An electron in a layer with image forces, an electric field and a Robin wall: local-energy bounds

In effective atomic units, H = −½ d²/dz² − 0.25/z − 0.1z acts in the 1D continuum region 0 < z < 4, with ψ = 0 at z = 0 and ∂ψ/∂z = −0.25ψ at z = 4. The 1/z term is the attraction to an image charge. The electric force is 0.1, towards the right wall. Bound E, the lowest level, from both sides.

Bounds are rounded outwards (lower ones down, upper ones up). Gaps come from the printed numbers.

Put z = 4x and write ψ = f(x). On 0 < x < 1,
  Hf = [−5x f″ − (10 + 64x²)f]/(160x).
The boundary conditions are f(0) = 0 and f′(1) = −f(1). If f > 0 inside, E lies between the extremes of the local energy e = Hf/f (Barta). For e to stay finite, f needs f″(0) = −2f′(0).

For f = a₀ + a₁x + a₂x² + a₃x³ that means a₀ = 0, a₁ + a₂ = 0 and a₀ + 2a₁ + 3a₂ + 4a₃ = 0, so f = 4x − 4x² + x³ = x(4 − 4x + x²). Then e = (5 − 133x + 128x² − 32x³)/(320 − 320x + 80x²), which is least at x = 1 and greatest at x = 0, so −0.4 ≤ E ≤ 1/64.

Degree 4 allows:
  f = x(2 − 2x + 3x² − 2x³) = 2x − 2x² + 3x³ − 2x⁴,
  f′ = 2 − 4x + 9x² − 8x³,
  f″ = −4 + 18x − 24x²,
  160x·Hf = −70x² − 38x³ + 148x⁴ − 192x⁵ + 128x⁶,
  e = (−35 − 19x + 74x² − 96x³ + 64x⁴)/(160 − 160x + 240x² − 160x³).
Expand both polynomials in x^j(1 − x)^(4 − j):
j | numerator | denominator | ratio
0 | −35 | 160 | −0.219
1 | −159 | 480 | −0.331
2 | −193 | 720 | −0.268
3 | −145 | 480 | −0.302
4 | −12 | 80 | −0.150
The denominators are positive, so f has no other zero and e is a weighted mean of the ratios. Rows 1 and 4, rounded outwards, prove −0.332 ≤ E ≤ −0.150. Subdivision sharpens that to −0.285 ≤ E ≤ −0.150, with e least near x = 0.43.

Degree 5 does better:
  f = x(7 − 7x + 11x² − 11x³ + 3x⁴) = 7x − 7x² + 11x³ − 11x⁴ + 3x⁵,
  f′ = 7 − 14x + 33x² − 44x³ + 15x⁴,
  f″ = −14 + 66x − 132x² + 60x³,
  160x·Hf = −260x² + 102x³ + 258x⁴ − 734x⁵ + 704x⁶ − 192x⁷,
  e = (−130 + 51x + 129x² − 367x³ + 352x⁴ − 96x⁵)/(560 − 560x + 880x² − 880x³ + 240x⁴).
Expand both polynomials in x^j(1 − x)^(5 − j):
j | numerator | denominator | ratio
0 | −130 | 560 | −0.2321
1 | −599 | 2240 | −0.2674
2 | −967 | 4240 | −0.2281
3 | −974 | 4000 | −0.2435
4 | −441 | 1680 | −0.2625
5 | −61 | 240 | −0.2542
Rows 1 and 2, rounded outwards, prove −0.2675 ≤ E ≤ −0.2280. Subdivision sharpens that to −0.2562 ≤ E ≤ −0.2321, with e least near x = 0.92.

The next level is Δ ≈ 0.615 higher. Polynomials fitted to flatten e about a numerical solution's energy, checked exactly, give:
degree | lower | upper | gap/Δ | seconds
5 | −0.255 | −0.244 | 0.018 | 0.008
7 | −0.25064 | −0.24964 | 0.0016 | 0.01
9 | −0.250166 | −0.250128 | 6.2e-5 | 0.02
11 | −0.25014701 | −0.25014689 | 2.0e-7 | 0.02

At E ≈ −0.2501 the eigenfunction's series begins x − x² + 1.67x³ − 2.01x⁴ + 1.51x⁵, and f/7 begins x − x² + 1.57x³ − 1.57x⁴ + 0.429x⁵. The printed f of degree 5 has ⟨z⟩ ≈ 2.722, against 2.733 for the eigenfunction (both uncertified). Its bounds are 0.039 Δ apart, while its mean energy is only 4.3e-5 Δ above E (from unrounded values).

Local-energy bounds on the same level with ∂ψ/∂z = −σψ at z = 4:
σ | lower | upper
0 | −0.30924 | −0.30923
0.2 | −0.26024 | −0.26023
2 | −0.11468 | −0.11467
∞ (ψ = 0) | −0.04507 | −0.04506